A Peierls distortion of the Hubbard model on the cross-linked ladder at n = 1

Spin-½ electrons move on an infinite one-dimensional lattice with sites A, B, C and D in each cell. Each cell's bonds, with the far end's cell offset in brackets, are of three types:
  α (legs): A–C, B–D, C–A(1), D–B(1), with t = 1
  β (rungs): A–B, C–D, with t = 1.5
  γ (diagonals): A–D, B–C, C–B(1), D–A(1), with t = −0.5
Each site has five bonds.

  H = −Σ_bonds t T_ij + Σ_sites U d_i,

with T_ij = Σ_σ (c†_iσ c_jσ + h.c.), n_i = n_i↑ + n_i↓ and d_i = n_i↑ n_i↓. Here U = 8. There is n = 1 electron per site, and e is the ground-state energy per site. A static distortion multiplies t by 1 + u on A–C and D–B(1), and by 1 − u on B–D and C–A(1), at an elastic cost Ku² per site, with |u| ≤ 1. For which K does the minimum of Φ = e(u) + Ku² provably lie at u ≠ 0, and where?

Bounds on e, Φ and |u| are rounded outwards (lower ones down, upper ones up), and the limits on K down. Gaps come from the printed numbers.

Lower bounds come from Anderson's argument. In a symmetry-averaged state equivalent terms have equal means, so one cell of H − μ Σ n_i has the same mean as any cluster operator h with the same total coefficient for each type of term. That mean is at least the lowest level of h over all particle numbers. All sites are equivalent. At u ≠ 0 only the symmetries that keep the distortion count, so some types split. The coefficients are optimized on the sites A0 B0 C0 D0, and then on A0 B0 C0 D0 A1 B1 C1 D1, there with T_ij and S_i·S_j allowed on further pairs (S_i the spin at i), in 8 s a point. Sites are named by position, so B1 is site B of cell 1. Upper bounds are from matrix-product states of bond dimension up to 56. The gap between the two is given relative to the energy 0.6107 that the undistorted trial state gains over uncorrelated sites, filled at random so as to minimize just the on-site terms. These have energy 0.

At u = 0, with sites numbered from 1 as listed, the coefficients on four sites, at μ = 0.83, round to
  h = −4(T_13 + T_24)/2 − 3(T_12 + T_34)/2 + 2(T_14 + T_23)/2 + 32(d_1 + d_2 + d_3 + d_4)/4 − 3.32(n_1 + n_2 + n_3 + n_4)/4.
With 0, 1, 2, … electrons the lowest levels are about 0.00, −3.33, −6.03, −6.990, −6.999, −2.04, 3.29, 13.69, 25.36. The proved minimum gives e ≥ [−6.9987 + 0.83 × 4]/4 ≥ −0.9197.

At u = 0.5, the coefficients on four sites, at μ = 1.92, round to
  h = −3 T_13 − T_24 − 3(T_12 + T_34)/2 + 2(T_14 + T_23)/2 + 25.41(d_1 + d_3)/2 + 6.59(d_2 + d_4)/2 − 7.61(n_1 + n_3)/2 − 0.07(n_2 + n_4)/2.
The levels are about 0.00, −6.85, −10.38, −11.29, −11.369, −8.72, −5.60, 3.99, 16.64. The proved minimum gives e ≥ [−11.3693 + 1.92 × 4]/4 ≥ −0.9224.

The table's other lower bounds, including all those on 8 sites, come from separate certificates that are not shown. Unless stated otherwise, what follows uses the better lower bound in each row.
u | lower bound, 4 sites | lower bound, 8 sites | upper bound | gap
0 | −0.9197 | −0.6242 | −0.6107 | 2.2%
0.1 | −0.9198 | −0.6272 | – | –
0.2 | −0.9201 | −0.6364 | −0.6214 | 2.5%
0.3 | −0.9206 | −0.6534 | −0.6357 | 2.9%
0.4 | −0.9213 | −0.6794 | −0.6614 | 2.9%
0.5 | −0.9224 | −0.7152 | −0.7023 | 2.1%
0.6 | −0.9237 | −0.7593 | −0.7504 | 1.5%
0.8 | −0.9275 | −0.8664 | −0.8629 | 0.57%
1 | −1.1086 | −0.9991 | – | –

The lattice distorts if some trial state has Φ below the lower bound at u = 0:
  u = 0.2: −0.6214 is too high
  u = 0.3: (−0.6242 + 0.6357)/0.3² proves it for K < 0.127
  u = 0.4: (−0.6242 + 0.6614)/0.4² proves it for K < 0.232
  u = 0.5: (−0.6242 + 0.7023)/0.5² proves it for K < 0.312
  u = 0.6: (−0.6242 + 0.7504)/0.6² proves it for K < 0.350
  u = 0.8: (−0.6242 + 0.8629)/0.8² proves it for K < 0.372
So u ≠ 0 for every K < 0.372. The bound from four sites would prove nothing. If the trial energy at u = 0 were exact, the limit would be 0.394.

A symmetry reverses u, and e is concave in u since H is linear in it. So between grid points e lies above the chords of the lower bounds. At K = 0.3 the best trial state has Φ ≤ −0.8629 + 0.3 × 0.8² ≤ −0.6709.
range of u | slope of the chord | Φ is at least | verdict
0 to 0.1 | −0.03 | −0.6250 | excluded
0.1 to 0.2 | −0.092 | −0.6251 | excluded
0.2 to 0.3 | −0.17 | −0.6265 | excluded
0.3 to 0.4 | −0.26 | −0.6314 | excluded
0.4 to 0.5 | −0.358 | −0.6402 | excluded
0.5 to 0.6 | −0.441 | −0.6513 | excluded
0.6 to 0.8 | −0.5355 | −0.6744 | possible
0.8 to 1 | −0.6635 | −0.6991 | possible
Solving for the crossings, and rounding outwards, leaves 0.75 ≤ |u| ≤ 1.

At K = 0.21, u = 0.8 gives Φ ≤ −0.7285, which leaves 0.78 ≤ |u| ≤ 1. At K = 0.6, u = 0 gives Φ ≤ −0.6107, which leaves |u| ≤ 0.23. At K = 2, u = 0 gives Φ ≤ −0.6107, which leaves |u| ≤ 0.09.